Lowest level of an octomino with free, attractive and hard walls

A B · ·
C D · ·
E F G H

In the union of these 8 unit squares, a particle has the energy ∫|∇ψ|² + ∮αψ², so that ∂ψ/∂n + αψ = 0 on the boundary. Here α = ∞ (hard, ψ = 0) along the right of BD; α = −1 along the bottom of EFGH and the top of GH; and α = 0 (free, or Neumann) on every other wall. Bound the lowest eigenvalue λ, in the continuum, and decide its sign. How does λ respond to a change of one wall?

Bounds are rounded outwards (lower ones down, upper ones up). Gaps come from the printed numbers.

Along a straight run of squares, the energy per unit probability is at least the lowest level of an interval with the same length and end coefficients.

direction | runs | length | α at the ends | level ≥
along x | AB, CD | 2 | 0, ∞ | 0.616
along x | EFGH | 4 | 0, 0 | 0
along y | ACE, BDF | 3 | −1, 0 | −1.010
along y | G, H | 1 | −1, −1 | −2.383

No square's two runs are cheaper than G's, so slicing gives λ ≥ −2.383.

From above, try a piecewise bilinear ψ with these corner values:

 0  0  0  ·  ·
 0  0  0  ·  ·
 1  1  0 15 19
 2  3  9 15 19

Summed over A to H, ∫|∇ψ|² = (0 + 0 + 6 + 4 + 16 + 268 + 864 + 96)/6 = 209 and ∫ψ² = (0 + 0 + 12 + 4 + 118 + 502 + 3834 + 10452)/36 = 829/2. The integral of ψ² is 848 where α = −1. So λ ≤ −1278/829 ≤ −1.541.

Hersch's method gives each shared edge its own number p, and adds p∫ψ² over that edge to the energy on one side and −p∫ψ² on the other, which changes nothing in total. Each square then separates into intervals with these Robin coefficients at their ends (α at walls), and λ is at least the lowest square's level. The table gives each interval's two coefficients and its ground state, with rounded constants and coordinates measured within the square, and adds up the exact levels, each rounded down.

square | x ends: ground state | y ends: ground state | level ≥
A | (0, 0.65): cos(0.729x) | (−1.49, 0): cosh(1.61(1−y)) | 0.530 − 2.603 = −2.073
B | (−0.65, ∞): sin(0.990(1−x)) | (−1.64, 0): cosh(1.74(1−y)) | 0.979 − 3.040 = −2.061
C | (0, −0.88): cosh(1.10x) | (−1, 1.49): sinh(0.931(1−y) + 0.73) | −1.209 − 0.867 = −2.076
D | (0.88, ∞): sin(1.99(1−x)) | (−2.44, 1.64): cosh(2.45(1−y) + 0.81) | 3.950 − 5.989 = −2.039
E | (0, −0.8): cosh(1.03x) | (−1, 1): exp(−y) | −1.066 − 1.000 = −2.066
F | (0.8, −1.13): cosh(1.17x + 0.83) | (−1, 2.44): sinh(0.828(1−y) + 0.35) | −1.373 − 0.686 = −2.059
G | (1.13, −0.34): sin(0.565x + 0.46) | (−1, −1): cosh(1.54y − 0.77) | 0.319 − 2.383 = −2.064
H | (0.34, 0): cos(0.552(1−x)) | (−1, −1): cosh(1.54y − 0.77) | 0.304 − 2.383 = −2.079

Hence λ ≥ −2.079, set by H. Subdividing tightens this. Each row below uses the optimal p on its grid for the lower bound, and Rayleigh–Ritz with piecewise biquadratic functions for the upper one. The best trial state's kinetic energy is 0.791. Graded parts grow as 1:3:5:… from both ends.

parts per side | numbers p | functions | lower | upper | gap/kinetic energy | time
1 | 9 | 42 | −2.072 | −1.951 | 15% | 5 ms
2 equal | 50 | 148 | −2.046 | −1.969 | 9.7% | 10 ms
4 graded | 228 | 552 | −2.021 | −1.985 | 4.6% | 20 ms
8 graded | 968 | 2128 | −2.008 | −1.991 | 2.1% | 70 ms
16 graded | 3984 | 8352 | −2.0008 | −1.9944 | 0.81% | 0.3 s

The attraction pulls λ below zero, which the bilinear trial state is the first to prove.

With a single wall changed, the same two methods give these enclosures of λ, for each of the six walls.

wall | α | lower | upper
right of BD | ∞ → 0 | −2.052 | −2.051
bottom of EFGH | −1 → 0 | −1.010 | −0.998
top of GH | −1 → 0 | −1.189 | −1.179
left of ACE | 0 → ∞ | −1.998 | −1.988
right of H | 0 → ∞ | −1.095 | −1.069
top of AB | 0 → ∞ | −2.003 | −1.993